Forces and potentials from energy bounds for ¹A₁, ³B₂ and ³A₁ in two electrons on charges 1, 3/2 and 1 (isosceles triangle with apex angle 90°, R = 1.25 bohr)

Two electrons move in the continuum around fixed point charges: X(1) and X(3) are each a distance R from X(2), at an angle of 90°, where R = 1.25. In atomic units Ĥ = h₁ + h₂ + 1/r₁₂, with h = −∇²/2 − 1/r_X(1) − (3/2)/r_X(2) − 1/r_X(3). Energies omit the Coulomb energy among the centres, 2·(3/2)/1.25 + 1/1.768 ≈ 2.966. The point group is C2v, with X(1) at (0, 0.88, −0.38), X(2) at (0, 0, 0.51) and X(3) at (0, −0.88, −0.38). In each of the sectors ¹A₁ (totally symmetric), ³B₂ (transforming like y) and ³A₁, the levels are E₀ ≤ E₁ ≤ …, with each multiplet counted once. What does an enclosure of E₀ prove about the exact state?

Bounds are rounded outwards (lower ones and ρ down, upper ones up), and the factor 2λ + 2c − s is rounded up. Relative widths come from the printed numbers.

Certified lower bounds on the levels of h include −2.7880 (1a₁), −1.5888 (1b₂), −1.4726 (2a₁), −1.0063 (3a₁), −0.7322 (4a₁), −0.7176 (2b₂) and −0.6667 (3b₂). Their sums bound the levels of Ĥ, as the repulsion is positive. Bazley's projection, 1/r₁₂ ≥ (Q r₁₂ Q)⁻¹ with Q spanned by the pairs of 40 orbitals, restores part of it:

sector | some low configurations without repulsion | Bazley's E₀ ≥ | Bazley's E₁ ≥
¹A₁ | (1a₁)² −5.5760, 1a₁ 2a₁ −4.2606, 1a₁ 3a₁ −3.7943 | −4.6956 | −3.5661
³B₂ | 1a₁ 1b₂ −4.3768, 1a₁ 2b₂ −3.5056, 1a₁ 3b₂ −3.4547 | −3.8299 | −3.1816
³A₁ | 1a₁ 2a₁ −4.2606, 1a₁ 3a₁ −3.7943, 1a₁ 4a₁ −3.5202 | −3.7187 | −3.4030

A normalized ψ of K correlated Gaussians has λ = ⟨Ĥ⟩ and r = (Ĥ − λ)ψ. Even with half its kinetic energy, h is certified to stay above −4. So with T the electrons' kinetic energy and any s > 0, Ĥ + c ≥ (T + s)/2 for c = 8 + s/2. Given ρ ≤ E₁ and μ ≥ ⟨r|(Ĥ + c)⁻¹|r⟩, the weighted Temple inequality bounds λ − E₀ by ε = μ(ρ + c)/(ρ − λ). Where Bazley's bound on E₀ is closer, ε is the distance to that. The part χ of ψ orthogonal to the exact state lies above ρ and has ⟨χ|Ĥ − E₀|χ⟩ ≤ ε, so ‖χ‖² ≤ b = ε/(ρ − λ) and ⟨χ|T|χ⟩ ≤ τ = 2ε + (2λ + 2c − s)b. By hydrogen's inequality ⟨χ|1/r|χ⟩ ≤ ‖χ‖‖∇χ‖, its 1/r₁₂ is at most √(bτ), and its Σ1/r over both electrons twice that. For an operator A ≥ 0, √⟨A⟩ obeys the triangle inequality, so the exact mean lies between the two values (√⟨ψ|A|ψ⟩ ± √⟨χ|A|χ⟩)², once the larger is divided by 1 − b. Each step is rounded outwards, with μ covering the rounding of λ, and each ± has one more unit in its last digit for the rounding of the root before it.

¹A₁ has ρ = −3.567, s = 2 and c = 9. Some smaller bases give:

K | λ | μ | ε | b | τ | √(T in ψ) ± √τ | exact T
32 | −4.65663 | 0.000694 | 0.00347 | 0.00319 | 0.0283 | 1.477 ± 0.170 | [1.7, 2.8]
64 | −4.656883 | 7.01×10⁻⁵ | 0.000350 | 0.000322 | 0.00286 | 1.4769 ± 0.0536 | [2.02, 2.35]
128 | −4.6569078 | 8.07×10⁻⁶ | 0.0000403 | 3.70×10⁻⁵ | 0.000329 | 1.4769 ± 0.0183 | [2.12, 2.24]

At K = 256 (46 s), λ = −4.65691031 and μ = 9.54×10⁻⁷. Rounding up, ε = 0.00000476, b = 0.00000476/1.08991031 = 4.37×10⁻⁶, τ = 2·0.00000476 + 6.69·4.37×10⁻⁶ = 3.88×10⁻⁵ and √(bτ) = 1.31×10⁻⁵.

A | mean in ψ | its root ± √(bound in χ) | exact mean | relative width
T | 2.181379 | 1.47695 ± 0.00624 | [2.162, 2.200] | 1.7%
1/r₁₂ | 0.825488 | 0.90856 ± 0.00363 | [0.818, 0.833] | 1.8%
Σ1/r_X(1) | 1.816552 | 1.34780 ± 0.00513 | [1.802, 1.831] | 1.6%
Σ1/r_X(2) | 2.687115 | 1.63924 ± 0.00513 | [2.670, 2.704] | 1.3%

³B₂ has ρ = −3.182, s = 2 and c = 9. Some smaller bases give:

K | λ | μ | ε | b | τ | √(T in ψ) ± √τ | exact T
32 | −3.82188 | 0.000950 | 0.00802 | 0.0126 | 0.122 | 1.533 ± 0.351 | [1.3, 3.6]
64 | −3.822231 | 9.62×10⁻⁵ | 0.000875 | 0.00137 | 0.0133 | 1.533 ± 0.117 | [2.00, 2.73]
128 | −3.822262 | 1.32×10⁻⁵ | 0.000120 | 0.000188 | 0.00182 | 1.5331 ± 0.0428 | [2.22, 2.49]

At K = 256 (46 s), λ = −3.8222672 and μ = 1.77×10⁻⁶. Rounding up, ε = 0.0000161, b = 0.0000161/0.6402672 = 2.52×10⁻⁵, τ = 2·0.0000161 + 8.36·2.52×10⁻⁵ = 0.000243 and √(bτ) = 7.83×10⁻⁵.

A | mean in ψ | its root ± √(bound in χ) | exact mean | relative width
T | 2.35051 | 1.5331 ± 0.0157 | [2.302, 2.399] | 4.1%
1/r₁₂ | 0.525497 | 0.72491 ± 0.00886 | [0.512, 0.539] | 5.1%
Σ1/r_X(1) | 1.77579 | 1.3326 ± 0.0127 | [1.742, 1.810] | 3.8%
Σ1/r_X(2) | 2.09779 | 1.4484 ± 0.0127 | [2.061, 2.135] | 3.5%

³A₁ has ρ = −3.403, s = 2 and c = 9. Some smaller bases give:

K | λ | μ | ε | b | τ | √(T in ψ) ± √τ | exact T
32 | −3.7105 | 0.00187 | 0.0082 | 0.0267 | 0.246 | 1.528 ± 0.497 | [1.0, 4.3]
64 | −3.71125 | 0.000222 | 0.00404 | 0.0132 | 0.122 | 1.528 ± 0.351 | [1.3, 3.6]
128 | −3.711334 | 3.35×10⁻⁵ | 0.000609 | 0.00198 | 0.0183 | 1.528 ± 0.137 | [1.93, 2.78]

At K = 256 (44 s), λ = −3.7113457 and μ = 4.42×10⁻⁶. Rounding up, ε = 0.0000803, b = 0.0000803/0.3083457 = 0.000261, τ = 2·0.0000803 + 8.58·0.000261 = 0.00240 and √(bτ) = 0.000792.

A | mean in ψ | its root ± √(bound in χ) | exact mean | relative width
T | 2.33520 | 1.5281 ± 0.0491 | [2.18, 2.49] | 13%
1/r₁₂ | 0.51488 | 0.7176 ± 0.0283 | [0.475, 0.557] | 16%
Σ1/r_X(1) | 1.57858 | 1.2564 ± 0.0399 | [1.47, 1.69] | 14%
Σ1/r_X(2) | 2.26951 | 1.5065 ± 0.0399 | [2.15, 2.40] | 11%

The total energy E is E₀ ∈ [λ − ε, λ] plus the centres' own [2.9656, 2.9657]. The virial theorem gives the force on a uniform stretch, −R dE/dR = E + ⟨T⟩:

state | E | E + ⟨T⟩ | dE/dR | the frame tends to
¹A₁ | [−1.6914, −1.6912] | [0.4706, 0.5088] | [−0.408, −0.376] | expand
³B₂ | [−0.8567, −0.8565] | [1.4453, 1.5425] | [−1.234, −1.156] | expand
³A₁ | [−0.7459, −0.7456] | [1.4341, 1.7444] | [−1.40, −1.14] | expand

The exact means are ordered (with chains of overlapping ones in braces) as follows.
T: {¹A₁, ³A₁, ³B₂}, where ¹A₁ lies below ³B₂
1/r₁₂: {³A₁, ³B₂} < ¹A₁
Σ1/r_X(1): ³A₁ < {³B₂, ¹A₁}
Σ1/r_X(2): ³B₂ < ³A₁ < ¹A₁